Ground-state conditions that use the Hamiltonian: 8 electrons in 6 orbitals of the molecule CCN(N)OC

The molecule C₃H₁₀N₂O (SMILES CCN(N)OC, with its heavy atoms numbered from the left). Bond lengths in Å: O–C6 1.41; C6–H14 1.09. We keep 8 electrons in 6 atom-centred combinations of RHF/6-31G* orbitals, and freeze the other 42. They are 1 = sp(O→C6), 2 = sp(C6→O), 3 = sp(O), 4 = sp(C6→H14), 5 = s(H14), 6 = p(O).

H = Σ h_pq E_pq + ½ Σ (pq|rs)(E_pq E_rs − δ_qr E_ps), where E_pq = a_p†a_q + b_p†b_q, and a and b annihilate up and down electrons. Our bounds are for this finite model, defined by these rounded integrals, with h_pq = h_qp, (pq|rs) = (qp|rs) = (rs|pq) and all others zero. Repulsion integrals under 5 were replaced by their mean field. All energies are in millihartree.
h11 = −5023, h22 = −3479, h33 = −4685, h44 = −3149, h55 = −2398, h66 = −4431, h12 = −491, h13 = −323, h14 = 37, h15 = −36, h16 = −19, h23 = −130, h24 = −216, h25 = −91, h26 = −20, h34 = 41, h35 = −18, h36 = −11, h45 = −393, h46 = −59, h56 = 14
(11|11) = 1068, (11|22) = 538, (11|33) = 715, (11|44) = 394, (11|55) = 270, (11|66) = 782, (22|22) = 749, (22|33) = 376, (22|44) = 635, (22|55) = 372, (22|66) = 417, (33|33) = 898, (33|44) = 293, (33|55) = 218, (33|66) = 724, (44|44) = 803, (44|55) = 497, (44|66) = 327, (55|55) = 817, (55|66) = 242, (66|66) = 778
(12|12) = 18, (13|13) = 51, (16|16) = 79, (23|23) = 12, (24|24) = 63, (25|25) = 6, (26|26) = 7, (36|36) = 102, (45|45) = 15
(11|12) = 17, (11|13) = 61, (11|14) = −24, (11|24) = 31, (11|25) = 14, (11|45) = −9, (22|12) = 32, (22|13) = 31, (22|23) = −46, (22|24) = 30, (22|25) = 14, (22|45) = −18, (33|12) = −18, (33|13) = −6, (33|14) = −18, (33|23) = 40, (33|24) = 15, (33|25) = 12, (33|34) = 5, (33|35) = 5, (33|45) = −6, (33|46) = −5, (44|13) = 22, (44|14) = 9, (44|16) = 7, (44|23) = −41, (44|24) = 26, (44|26) = 8, (44|35) = −6, (44|45) = 8, (44|46) = −14, (55|13) = 10, (55|14) = 5, (55|16) = 10, (55|23) = −19, (55|24) = 18, (55|25) = −22, (55|26) = 10, (55|35) = −11, (55|36) = 9, (55|45) = 28, (55|46) = −7, (66|13) = 27, (66|14) = −18, (66|23) = 19, (66|24) = 22, (66|25) = 12, (66|45) = −5, (66|56) = 5
(12|13) = 5, (12|23) = −5, (12|24) = 8, (13|23) = −11, (16|24) = 13, (16|26) = 8, (16|36) = 48, (24|26) = 7, (24|34) = −7, (24|36) = 7, (24|45) = 5, (26|36) = 11

We want to raise a lower bound on the energy E of the lowest singlet by using that it is an eigenstate, and not just any state. The variational 2-RDM (two-electron reduced density matrix) lower bound, or bootstrap, is a semidefinite program. Its unknowns are the one- and two-body moments (expectation values), and it minimizes ⟨H⟩ under conditions that the true state meets. The moments that it finds, the minimizer, need not be those of any state. They can be taken real, and averaged over spin rotations. They obey the sum rules ⟨N⟩ = 8, ⟨E_pq N⟩ = 8⟨E_pq⟩ and ⟨S²⟩ = 0, with ⟨b_p†a_q S₊⟩ = 0 since S₊ = Σ a_p†b_p annihilates a singlet. The usual conditions are ⟨O†O⟩ ≥ 0 for every O that removes two electrons (the P condition), adds two (Q) or moves one (G), and each splits into a singlet and a triplet block by the spin of O. We first tried the removal, attachment and spin-flip conditions below on top of P, Q and G, with thresholds just under the exact ones, but together they closed under 1% of the gap. So, to give them more to do, we start with G alone. At each step we try further conditions, going on to larger ones, up to a limit, if none gains much. We shortlist them by their results, and from that list keep the cheapest that gains at least three quarters as much as the best.

For orbital 1, say, α1 = a1†a1, β1 = b1†b1, α1′ = 1 − α1, n1 = E11, m1 = 2 − n1, q1 = n1 − 1, S1 is its spin, and z1 and s1 project on zero and single occupation. A configuration lists the number of electrons in each orbital. The upper bound comes from a trial state, here the lowest singlet eigenvector, at −20239.787. Its main configurations, with their weights rounded down, are 112112 30.8%, 202112 20.9%, 112202 13.1%, 202202 9.9%, 112022 8.5%, 022112 5.2%. Numbers are computed in floating point unless they are called proved. Proved bounds are rounded outwards. Unproved energies and gains can be off by 1 in their last digit, as we round them so that they add up. Working uses the printed numbers, an expectation value given without working uses the unrounded moments, and a 0 may be a small number rounded.

Erdahl's T1 condition is ⟨O†O + OO†⟩ ≥ 0 for any sum O of products of three annihilators. The three-body terms cancel.
If O takes the state into sectors whose energies are all at least E + Δ, then ⟨O†[H, O]⟩ ≥ Δ⟨O†O⟩. With O a combination of single annihilators (removal) or creators (attachment), this is a matrix condition on the two-body moments, as in the extended Koopmans theorem. For spin flips, O is a combination of the a_p†b_q, and we add the same inequality for O†, which cancels the three-body terms.

We need proved thresholds Δ. The trial state proves E ≤ −20239.787, and P, Q, G and all of T1 prove these bounds on the neighbouring sectors, all rounded outwards.
Removing an electron gives a doublet, at least −19796.068. So removal energies are at least −19796.068 − (−20239.787) ≥ 443.
Adding an electron gives a doublet, at least −19672.967. So attachment energies are at least −19672.967 − (−20239.787) ≥ 566.
Flipping a spin gives a triplet, at least −19847.782. So spin-flip energies are at least −19847.782 − (−20239.787) ≥ 392.

Step 1. G alone gives −20247.657, which leaves a gap of 7.870. We show a few of the moments, rounded, in units of 10⁻⁴. We mostly pick ones that differ a lot from the trial state's, or that a test below depends on.
moment | meaning | trial state | minimizer
m3 | holes in sp(O) | 59 | 79
m3m6 | holes in sp(O) times holes in p(O) | 1 | −38
S1·S5 | spin correlation of sp(O→C6) and s(H14) | 67 | 5
S2·S5 | spin correlation of sp(C6→O) and s(H14) | −73 | −7
S4·S5 | spin correlation of sp(C6→H14) and s(H14) | −4281 | −4371
E42² | a pair from sp(C6→O) to sp(C6→H14) | −73 | −879
E63² | a pair from sp(O) to p(O) | 5 | −55
Against the trial state, the minimizer changes the terms of H that move no electrons by −6.12. Among the others, it saves most on moving a pair from sp(C6→O) to sp(C6→H14) (−5.08).

The largest Δ at which each condition holds in the trial state is 488 for removal, 581 for attachment and 519 for spin flips, and in the minimizer 489, 583 and 27. That leaves out the eigenvectors of the right-hand side's matrix with eigenvalues under 0.0001.

At each step we search separately for broken removal, attachment and spin-flip inequalities, and reserve up to two numbered tests for them in this step, and up to one in each later step, even if other kinds of test promise more. To find the other numbered tests, we scan thousands of simple inequalities at the minimizer, and pick a few that it breaks, favouring short ones with a large estimated gain. For contrast, we sometimes add one that it meets.

(1) This tests the energy of flipping a spin in sp(O) and p(O), with O = 3 a3†b3 + 2 a3†b6 + 2 a6†b3. We write out the commutator's largest terms, with the moments as plain numbers, and add the others last.
⟨[O†, [H, O]]⟩ = ⟨1142 m6 + 3392 E13 − 2286 E63 − 793 E13n1 + 133 E53 − 1142 m3 − 142 E43 + …⟩ = 1142(0.0241) + 3392(0.0069) − 2286(0.0095) − 793(0.0124) + 133(0.0684) − 1142(0.0079) − 142(−0.0623) + 8.18 ≈ 36.48
⟨O†O + OO†⟩ = ⟨13 m3 + 4 m6 − 18 z3 − 4 m3m6 + (16/3) S3·S6 − 12 E63 + 24 E63m3 − 8 E63²⟩ = 0.1187
With Δ = 392, ⟨[O†, [H, O]]⟩ − Δ⟨O†O + OO†⟩ = 36.48 − 392(0.1187) ≈ −10.05, which is impossible. The trial state gives 29.45. Mixing in 10.05/39.5 ≈ 25% of the trial state would repair it, so alone it can close at most that much of the gap.

(2) An odd number of electrons in sp(O), sp(C6→H14), s(H14) and p(O) leaves a net spin. With Y = m3 − q4 − q5 + m6 − 1 and T = S3 + S4 + S5 + S6, Y + 2Tz is odd, so its square is at least 1, and averaging over rotations gives 3Y² + 4T² ≥ 3.
⟨Y²⟩ = ⟨3 − m3 + 2 q4 + 2 q5 − m6 + 2 z3 − s4 − s5 + 2 z6 − 2 m3q4 − 2 m3q5 + 2 m3m6 + 2 q4q5 − 2 q4m6 − 2 q5m6⟩ = 30000 − 79 + 2(1104) + 2(−911) − 241 + 2(9) − 5930 − 5999 + 2(0) − 2(18) − 2(14) + 2(−38) + 2(−3922) − 2(118) − 2(59) = 9817
⟨T²⟩ = ⟨¾ s3 + ¾ s4 + ¾ s5 + ¾ s6 + 2 S3·S4 + 2 S3·S5 + 2 S3·S6 + 2 S4·S5 + 2 S4·S6 + 2 S5·S6⟩ = ¾(62) + ¾(5930) + ¾(5999) + ¾(240) + 2(−14) + 2(−20) + 2(−4) + 2(−4371) + 2(−62) + 2(−106) = 19.25
⟨3Y² + 4T² − 3⟩ = 3(9817) + 4(19.25) − 30000 = −472, which is impossible. The trial state gives 72.

T2 is like T1, but for products of a creator followed by two annihilators. Three sets in braces give the orbitals for each of O's three factors.
A condition's cost is its number of Lagrange multipliers: one for an equation or inequality, and r(r + 1)/2 for each spin block with r rows, which makes 2034 for P, Q and G. Its least eigenvalue is that of its matrix at the current minimizer, in the moments' units, with a row for each distinct product of operators. Its gain is the rise in the bound when we add it and solve again.
To search for good orbitals for a type of condition, we estimate the gains of many choices, solve with up to three of the most promising, and list the best. Other candidates may just take the orbitals of a numbered test. In all we solve with 11 conditions, and list 10.
condition | cost | least eigenvalue | gain
(2) alone | 1 | – | 0.764
(1) alone | 1 | – | 0.011
attachment energies ≥ 566 | 21 | – | 0.000
removal energies ≥ 443 | 21 | – | 0.000
triplet P | 120 | −9.2 | 0.158
triplet Q | 120 | −24 | 1.947
T2 on {3}†{1,2,5}{1,4,5} | 126 | −134 | 1.909
singlet Q | 231 | −286 | 5.574
singlet P | 231 | −221 | 2.518
spin-flip energies ≥ 392 | 666 | – | 0.467
We keep singlet Q, and the gap falls to 2.296.

Step 2.
moment | meaning | trial state | minimizer
q2 | excess electrons in sp(C6→O) | −2805 | −2789
S1·S5 | spin correlation of sp(O→C6) and s(H14) | 67 | 137
S2·S5 | spin correlation of sp(C6→O) and s(H14) | −73 | −142
S4·S5 | spin correlation of sp(C6→H14) and s(H14) | −4281 | −4307
E42² | a pair from sp(C6→O) to sp(C6→H14) | −73 | −250

(3) This tests the amplitude for moving an electron from p(O) to sp(C6→O) with the Q operators u = b1†b2† and v = b1†b6†.
⟨u†u⟩ = ⟨β1′β2′⟩ = ⟨¼ − ¼ q1 − ¼ q2 + ¼ q1q2 + ⅓ S1·S2⟩ = 2500 − ¼(2835) − ¼(−2789) + ¼(−4603) + ⅓(−4023) = −3.25, which is already impossible
⟨v†v⟩ = ⟨β1′β6′⟩ = ⟨¼ m6 − ¼ q1m6 + ⅓ S1·S6⟩ = ¼(196) − ¼(107) + ⅓(0) = 22.25
⟨u†v⟩ = ⟨−b2†b6 + b2†b6β1⟩ = ⟨−⅓ E26 + ⅙ E26q1 − ⅙ E16E21⟩ = −⅓(5) + ⅙(8) − ⅙(−43) ≈ 6.8
For O = 4u − v, ⟨O†O⟩ = 16(−3.25) + 22.25 − 8(6.8) ≈ −84, which is impossible. The trial state gives 21.

(4) This tests the amplitude for moving an electron from sp(C6→H14) to s(H14) with the T2 operators u = b4†a4a5, v = b5†a4a5 and w = b2†a1a4, writing (u,v) for ⟨u†v + vu†⟩.
(u,u) = ⟨α4β4′α5 + α4′β4α5′⟩ = ⟨½ s4 + ⅔ S4·S5⟩ = ½(5826) + ⅔(−4307) ≈ 42
(v,v) = ⟨α4α5β5′ + α4′α5′β5⟩ = ⟨½ s5 + ⅔ S4·S5⟩ = ½(5894) + ⅔(−4307) ≈ 76
(w,w) = ⟨α1β2′α4 + α1′β2α4′⟩ = ⟨¼ − ¼ q1q2 + ¼ q1q4 − ¼ q2q4 + ⅓ S1·S2 + ⅓ S1·S4 + ⅓ S2·S4⟩ = 2500 − ¼(−4603) + ¼(522) − ¼(−531) + ⅓(−4023) + ⅓(−140) + ⅓(140) = 2573
(u,v) = ⟨b5†b4 − b5†b4α4 − b5†b4α5⟩ = ⟨−½ E54n5 + ½ E54m4⟩ = −½(4297) + ½(4181) = −58
(u,w) = ⟨a5†b2†b4a1⟩ = ⟨⅙ E21E54 + ⅓ E51E24⟩ = ⅙(9405) + ⅓(−4482) = 73.5
(v,w) = ⟨a5†b2†b5a1⟩ = ⟨⅙ E21 + ⅙ E21q5 + ⅓ E51E25⟩ = ⅙(9396) + ⅙(−809) + ⅓(−4216) ≈ 25.8
For O = 20u + 15v − w, (O,O) = 400(42) + 225(76) + 2573 + 600(−58) − 40(73.5) − 30(25.8) = −2041, which is impossible. The trial state gives 2272. So alone it can close at most 2041/4313 ≈ 47% of the gap.

We can ask that a few orbitals have a positive reduced density matrix, with only the electron numbers and spins that the other orbitals can complete. Its higher moments are new unknowns, shared with any other condition on those orbitals. The stability condition is ⟨[O†, [H, O]]⟩ ≥ 0 for every combination O of the E_pq, which keeps N and S and so can't lower the energy. A density matrix has a row for each allowed state. Higher moments are chosen to make the least eigenvalue as large as possible, even where kept conditions share them.
We solve with 12 conditions, and list 11.
condition | cost | least eigenvalue | gain
(4) alone | 1 | – | 0.132
(4) with any coefficients | 6 | −3.5 | 0.163
removal energies ≥ 443 | 21 | – | 0.000
attachment energies ≥ 566 | 21 | – | 0.000
T2 on {1,2,6}†{4}{5} | 27 | −5.2 | 0.139
density matrix of {1,2,6} | 91 | −0.90 | 0.365
triplet P | 120 | −3.9 | 0.095
triplet Q | 120 | −9.3 | 0.854
singlet P | 231 | −55 | 0.487
spin-flip energies ≥ 392 | 666 | – | 0.000
stability condition | 666 | – | 0.000
The last addition has cut the gain of spin-flip energies ≥ 392 from 0.467 to 0.000. We keep triplet Q, and the gap falls to 1.442.

Step 3. The unit is now 10⁻⁵.
moment | meaning | trial state | minimizer
S1·S5 | spin correlation of sp(O→C6) and s(H14) | 672 | 1223
S2·S5 | spin correlation of sp(C6→O) and s(H14) | −735 | −1261
S4·S5 | spin correlation of sp(C6→H14) and s(H14) | −42806 | −43044
E42² | a pair from sp(C6→O) to sp(C6→H14) | −731 | −2008
E51E42 | electrons from sp(O→C6) to s(H14) and from sp(C6→O) to sp(C6→H14) | 748 | 1611

(5) This tests the amplitude for moving an electron from sp(C6→H14) to s(H14) with the T2 operators u = b4†a4a5, v = b5†a4a5, w = b4†a1a2 and x = b2†a1a4.
(u,u) = ⟨α4β4′α5 + α4′β4α5′⟩ = ⟨½ s4 + ⅔ S4·S5⟩ = 411
(v,v) = ⟨α4α5β5′ + α4′α5′β5⟩ = ⟨½ s5 + ⅔ S4·S5⟩ = 703
(w,w) = ⟨α1α2β4′ + α1′α2′β4⟩ = ⟨¼ + ¼ q1q2 − ¼ q1q4 − ¼ q2q4 + ⅓ S1·S2 + ⅓ S1·S4 + ⅓ S2·S4⟩ = 92
(x,x) = ⟨α1β2′α4 + α1′β2α4′⟩ = ⟨¼ − ¼ q1q2 + ¼ q1q4 − ¼ q2q4 + ⅓ S1·S2 + ⅓ S1·S4 + ⅓ S2·S4⟩ = 25598
(u,v) = ⟨b5†b4 − b5†b4α4 − b5†b4α5⟩ = ⟨−½ E54n5 + ½ E54m4⟩ = −546
(u,w) = ⟨a4†a5†a2a1⟩ = ⟨⅙ E41E52 − ⅙ E51E42⟩ = 1
(u,x) = ⟨a5†b2†b4a1⟩ = ⟨⅙ E21E54 + ⅓ E51E24⟩ = 641
(v,w) = 0
(v,x) = ⟨a5†b2†b5a1⟩ = ⟨⅙ E21 + ⅙ E21q5 + ⅓ E51E25⟩ = 244
(w,x) = ⟨−a4†b4†b2a2⟩ = ⟨−½ E42²⟩ = 1004
For O = 20u + 15v + 7w − x, (O,O) = 400(411) + 225(703) + 49(92) + 25598 + 600(−546) + 280(1) − 40(641) + 210(0) − 30(244) − 14(1004) = −21655, which is impossible. The trial state gives 25116. So alone it can close at most 21655/46771 ≈ 46% of the gap.

We solve with 9 conditions, and list 8.
condition | cost | least eigenvalue | gain
(5) alone | 1 | – | 0.129
(5) with any coefficients | 10 | −32 | 0.133
attachment energies ≥ 566 | 21 | – | 0.000
removal energies ≥ 443 | 21 | – | 0.000
T2 on {1,2,3,6}†{5}{4,5} | 88 | −53 | 0.130
triplet P | 120 | 31 | 0.000
singlet P | 231 | −635 | 0.448
spin-flip energies ≥ 392 | 666 | – | 0.000
We keep singlet P, and the gap falls to 0.994.

Step 4.
moment | meaning | trial state | minimizer
S1·S2 | spin correlation of sp(O→C6) and sp(C6→O) | −40112 | −40237
S1·S5 | spin correlation of sp(O→C6) and s(H14) | 672 | 1213
S2·S4 | spin correlation of sp(C6→O) and sp(C6→H14) | 732 | 1262
E42² | a pair from sp(C6→O) to sp(C6→H14) | −731 | −1089
E21n2 | an electron from sp(O→C6) to sp(C6→O), times electrons in sp(C6→O) | 31084 | 31010
Against the trial state, the minimizer changes the terms of H that move no electrons by −1.53. Among the others, it saves most on moving a pair from sp(C6→O) to sp(C6→H14) (−0.23), then a pair from p(O) to sp(O→C6) (−0.18).

(6) X = q4 + q5, the electrons in sp(C6→H14) and s(H14) less 2, takes integer values, so X² ≥ X.
⟨X⟩ = ⟨q4 + q5⟩ = 11126 + (−8891) = 2235
⟨X²⟩ = ⟨2 − s4 − s5 + 2 q4q5⟩ = 200000 − 58116 − 58728 + 2(−40448) = 2260
⟨½X(X − 1)⟩ = ½(2260) − ½(2235) = 12.5, so it holds. The trial state gives 54.

(7) This tests the amplitude for moving two electrons from sp(O→C6) and sp(C6→H14) to sp(C6→O) and s(H14) with the T2 operators u = b2†a1a2, v = b1†a1a2, w = b4†a2a4 and x = b5†a1a4.
(u,u) = ⟨α1α2β2′ + α1′α2′β2⟩ = ⟨½ s2 + ⅔ S1·S2⟩ = 31
(v,v) = ⟨α1β1′α2 + α1′β1α2′⟩ = ⟨½ s1 + ⅔ S1·S2⟩ = 50
(w,w) = ⟨α2α4β4′ + α2′α4′β4⟩ = ⟨½ s4 + ⅔ S2·S4⟩ = 29899
(x,x) = ⟨α1α4β5′ + α1′α4′β5⟩ = ⟨¼ + ¼ q1q4 − ¼ q1q5 − ¼ q4q5 + ⅓ S1·S4 + ⅓ S1·S5 + ⅓ S4·S5⟩ = 23010
(u,v) = ⟨b2†b1 − b2†b1α1 − b2†b1α2⟩ = ⟨−½ E21n2 + ½ E21m1⟩ = 35
(u,w) = ⟨a4†b2†b4a1⟩ = ⟨⅙ E21 + ⅙ E21q4 + ⅓ E41E24⟩ = −241
(u,x) = ⟨−a2†b5†b2a4⟩ = ⟨−⅙ E54 − ⅙ E54q2 − ⅓ E24E52⟩ = −83
(v,w) = ⟨a1†b4†b1a4⟩ = ⟨−⅔ S1·S4⟩ = 847
(v,x) = ⟨−a2†b5†b1a4⟩ = ⟨−⅙ E21E54 − ⅓ E51E24⟩ = −646
(w,x) = ⟨−a2†b5†b4a1⟩ = ⟨−⅓ E21E54 − ⅙ E51E24⟩ = −23778
For O = 12u − 10v + w + x, (O,O) = 144(31) + 100(50) + 29899 + 23010 − 240(35) + 24(−241) + 24(−83) − 20(847) − 20(−646) + 2(−23778) = −5379, which is impossible. The trial state gives 6401. So alone it can close at most 5379/11780 ≈ 46% of the gap.

Braces limit O to some orbitals. Doublet or quartet limits O to that spin.
We solve with 20 conditions, and list 12. From a long list like this one we also drop some at random, but never the best of all.
condition | cost | least eigenvalue | gain
(7) alone | 1 | – | 0.046
(5) with any coefficients | 10 | −15 | 0.034
(7) with any coefficients | 10 | −25 | 0.063
(6) for every choice of orbitals | 15 | – | 0.000
attachment energies ≥ 566 | 21 | – | 0.000
removal energies ≥ 443 | 21 | – | 0.000
density matrix of {2,4,5} | 91 | −7.6 | 0.377
triplet P | 120 | 35 | 0.000
T1 on {1,2,4,5} | 220 | −87 | 0.408
quartet T2 on {1,2,4,5} | 300 | −78 | 0.535
T2 on {1,2,3}†{4,5}{2,4,5} | 345 | −74 | 0.212
spin-flip energies ≥ 392 | 666 | – | 0.000
We keep T1 on {1,2,4,5}, and the gap falls to 0.586.

Step 5. The unit is now 10⁻⁴.
moment | meaning | trial state | minimizer
S1·S4 | spin correlation of sp(O→C6) and sp(C6→H14) | −76 | −109
S1·S5 | spin correlation of sp(O→C6) and s(H14) | 67 | 100
S2·S5 | spin correlation of sp(C6→O) and s(H14) | −73 | −107
E46 | an electron from p(O) to sp(C6→H14) | 1240 | 1251
E16² | a pair from p(O) to sp(O→C6) | −81 | −99

T2′ extends T2 by letting each of its two squares add its own single annihilators, on any of the same orbitals, to O.
We solve with 17 conditions, and list 10.
condition | cost | least eigenvalue | gain
removal energies ≥ 443 | 21 | – | 0.000
attachment energies ≥ 566 | 21 | – | 0.000
triplet P | 120 | 3.2 | 0.000
T1 on {3,4,5,6} | 220 | −1.1 | 0.008
density matrices of {1,2,3}, {2,4,5} and {4,5,6} | 273 | −0.25 | 0.083
quartet T2 on {1,2,4,5} | 300 | −3.0 | 0.144
T2 on {1,2,6}†{4,5}{2,4,5} | 345 | −2.7 | 0.058
density matrix of {1,2,4,5} | 507 | −0.41 | 0.485
spin-flip energies ≥ 392 | 666 | – | 0.000
T2′ on {1,2,4,5}†{5}{1,2,4,5} | 744 | −3.0 | 0.092
We keep the density matrix of {1,2,4,5}, and the gap falls to 0.101.

How much does the threshold matter? The least spin-flip energy, from the sectors' lowest eigenvalues, is 515.6. We impose the spin-flip condition with several thresholds, valid or not.
Δ | bound at the start | with our other additions
342 | −20247.240 | −20239.888
392 | −20247.190 | −20239.888
523 | −20246.546 | −20239.870
538 | −20245.501 | −20237.949
618 | over 100 above the trial state | over 100 above the trial state
From Δ = 538 on, a result lies above the trial state's −20239.787. So a threshold that is only guessed can give a false bound.

Our five additions cost 1309. Leaving out each addition in turn would lose 0.661, 0.139, 0.038, 0.000 and 0.485. So T1 on {1,2,4,5} could now be dropped. For comparison, P, Q and G leave 0.994 alone, or 0.002 with all of T2′.

For the conditions that we kept, the Lagrange multipliers write H as a constant plus terms with nonnegative expectation values (a sum-of-squares certificate, too long to print). Rounding them and the trial state, checking in exact arithmetic and rounding the result outwards proves −20239.889 ≤ E ≤ −20239.787.
Evaluating the certificate in the trial state shows where the remaining gap is, rounded so as to add up: 0.050 in G, 0.011 in singlet Q, 0.009 in triplet Q, 0.011 in singlet P and 0.020 in the density matrix of {1,2,4,5}. The other condition has under 0.001.